Sturmian bounds for H₆⁵⁺ as a piece of the simple cubic lattice

Nuclei 1–6, each of charge 1, are fixed at (0,0,1), (1,0,0), (1,0,1), (1,1,1), (2,1,1) and (3,1,1), in units of 0.8. An electron in ℝ³, at distances r₁, …, r₆ from them, has H = −½Δ − 1/r₁ − … − 1/r₆ in atomic units. We enclose its ground energy E.

Bounds are rounded outwards (lower ones down, upper ones up), and the ratios Mv/v up for E's lower bound and down for its upper one. Gaps and percentages of −E come from the printed bounds.

The point group is C₁, and no two sites are equivalent. The table gives the distances Rᵢⱼ, the potential of the other charges Zⱼ, and ⟨H⟩ (rounded up) in each nucleus's own 1s orbital. Distances, overlaps and matrices are shown rounded, but used unrounded.
site | to 1 | to 2 | to 3 | to 4 | to 5 | to 6 | Σ Zⱼ/Rᵢⱼ | 1s energy
1 | 0 | 1.13 | 0.8 | 1.13 | 1.79 | 2.53 | 3.97 | −3.57
2 | 1.13 | 0 | 0.8 | 1.13 | 1.39 | 1.96 | 4.25 | −3.76
3 | 0.8 | 0.8 | 0 | 0.8 | 1.13 | 1.79 | 5.19 | −4.09
4 | 1.13 | 1.13 | 0.8 | 0 | 0.8 | 1.6 | 4.89 | −4.02
5 | 1.79 | 1.39 | 1.13 | 0.8 | 0 | 0.8 | 4.66 | −3.90
6 | 2.53 | 1.96 | 1.79 | 1.6 | 0.8 | 0 | 3.34 | −3.23
Site 3 gives E ≤ −4.09, and merging all 6 units of charge gives E ≥ −18.

In the inner product of −½Δ + k²/2, k/rᵢ = Σₙ Pᵢₙ/n, where Pᵢₙ projects on the n² Sturmians of shell n about site i (hydrogen orbitals, all with exponent k). So H ≥ −k²/2 exactly when K = Σ ZᵢPᵢₙ/n is at most k (Birman–Schwinger). Past shell N, replacing 1/n by 1/(N+1) raises K and gives a lower bound on E, while replacing it by 0 gives an upper bound. As Σₙ Pᵢₙ = 1, either leaves a finite matrix.

For N = 1, K ≤ 3 + ½Σ ZᵢPᵢ₁, and that sum's nonzero eigenvalues are those of Mᵢⱼ = S(Rᵢⱼ)Zⱼ, with the overlap S(R) = (1+kR)e^(−kR). For a positive v, the top one lies between the least and greatest (Mv)ᵢ/vᵢ (Collatz–Wielandt). At k = 3.8, S(0.8) = 0.193, S(1.13) = 0.072, S(1.39) = 0.032, S(1.6) = 0.016, S(1.79) = 0.0087, S(1.96) = 0.0049 and S(2.53) = 0.00071. Here are M and a v:
M | 1 | 2 | 3 | 4 | 5 | 6 | v | Mv/v
1 | 1 | 0.072 | 0.193 | 0.072 | 0.009 | 0.001 | 2 | 1.479
2 | 0.072 | 1 | 0.193 | 0.072 | 0.032 | 0.005 | 2 | 1.505
3 | 0.193 | 0.193 | 1 | 0.193 | 0.072 | 0.009 | 3 | 1.502
4 | 0.072 | 0.072 | 0.193 | 1 | 0.193 | 0.016 | 3 | 1.424
5 | 0.009 | 0.032 | 0.072 | 0.193 | 1 | 0.193 | 2 | 1.536
6 | 0.001 | 0.005 | 0.009 | 0.016 | 0.193 | 1 | 1 | 1.473
So K ≤ 3 + 1.536/2 ≤ 3.8, and E ≥ −7.22.
For the upper bound, K ≥ Σ ZᵢPᵢ₁. At k = 2.3, S(0.8) = 0.451, S(1.13) = 0.267, S(1.39) = 0.173, S(1.6) = 0.118, S(1.79) = 0.084, S(1.96) = 0.061 and S(2.53) = 0.020. Here are M and a v:
M | 1 | 2 | 3 | 4 | 5 | 6 | v | Mv/v
1 | 1 | 0.267 | 0.451 | 0.267 | 0.084 | 0.020 | 9 | 2.410
2 | 0.267 | 1 | 0.451 | 0.267 | 0.173 | 0.061 | 10 | 2.356
3 | 0.451 | 0.451 | 1 | 0.451 | 0.267 | 0.084 | 13 | 2.319
4 | 0.267 | 0.267 | 0.451 | 1 | 0.451 | 0.118 | 12 | 2.346
5 | 0.084 | 0.173 | 0.267 | 0.451 | 1 | 0.451 | 10 | 2.407
6 | 0.020 | 0.061 | 0.084 | 0.118 | 0.451 | 1 | 6 | 2.300
So K reaches 2.300 ≥ 2.3, and E ≤ −2.645.

More shells, with k tuned, give these bounds in interval arithmetic.
N | functions | tail 6/(N+1) | lower | upper | gap/(−E) | time
1 | 6 | 3 | −7.03 | −2.71 | 81% | 30 ms
2 | 30 | 2 | −5.63 | −4.20 | 27% | 20 ms
3 | 84 | 3/2 | −5.41 | −4.95 | 8.6% | 30 ms
4 | 180 | 6/5 | −5.36 | −5.20 | 3.0% | 50 ms
6 | 546 | 6/7 | −5.333 | −5.304 | 0.55% | 0.3 s
8 | 1224 | 2/3 | −5.328 | −5.317 | 0.21% | 1.5 s
9 | 1710 | 3/5 | −5.3270 | −5.3197 | 0.14% | 3.7 s
From N = 6 to 9 the gap falls like N^−3.4. The upper bound passes site 3's −4.09 by N = 2. An uncertified Ritz calculation in 294 Gaussians gives −5.3242.

A cut only misprices the weight beyond it. Here, uncertified, are the N = 9 trial state's weights ⟨Pᵢₙ⟩ in percent, the Gaussians' ⟨1/rᵢ⟩ = −∂E/∂Zᵢ, and the same derivative of the N = 2 lower bound.
site | n=1 | 2 | 3 | 4 | 5 | 6 | n>6 | ⟨1/rᵢ⟩ | at N=2
1 | 15.0 | 36.7 | 33.9 | 10.2 | 2.1 | 0.8 | 1.3 | 1.03 | 1.22
2 | 22.2 | 43.2 | 27.9 | 4.1 | 1.3 | 0.4 | 0.9 | 1.17 | 1.32
3 | 47.6 | 41.3 | 8.4 | 1.4 | 0.5 | 0.3 | 0.5 | 1.54 | 1.73
4 | 40.2 | 44.7 | 12.6 | 1.2 | 0.6 | 0.2 | 0.5 | 1.45 | 1.57
5 | 23.3 | 36.8 | 28.9 | 7.9 | 1.6 | 0.6 | 0.9 | 1.16 | 1.26
6 | 3.0 | 13.2 | 29.1 | 30.7 | 14.9 | 4.5 | 4.6 | 0.671 | 0.886
So ⟨−½Δ⟩ ≈ −5.324 + 1.03 + 1.17 + 1.54 + 1.45 + 1.16 + 0.671 ≈ 1.7. Cutting only some sites from 6 shells to 2 drops the lower bound from −5.333 to −5.484 for {6} (2.8% of −E), −5.371 for {1} (0.71%), −5.362 for {5} (0.55%), −5.352 for {2} (0.36%), −5.342 for {3} (0.17%) and −5.341 for {4} (0.15%).

Changing the charge of {1}, at N = 6:
charge | E
0.25 | [−4.631, −4.610]
0.5 | [−4.851, −4.828]
0.75 | [−5.084, −5.059]
1 | [−5.333, −5.304]
1.25 | [−5.602, −5.568]
1.5 | [−5.900, −5.855]
E is concave in it, with slope −⟨1/r₁⟩. So the chords from 1 to 0.5 and 1.25 prove 0.90 ≤ ⟨1/r₁⟩ ≤ 1.20.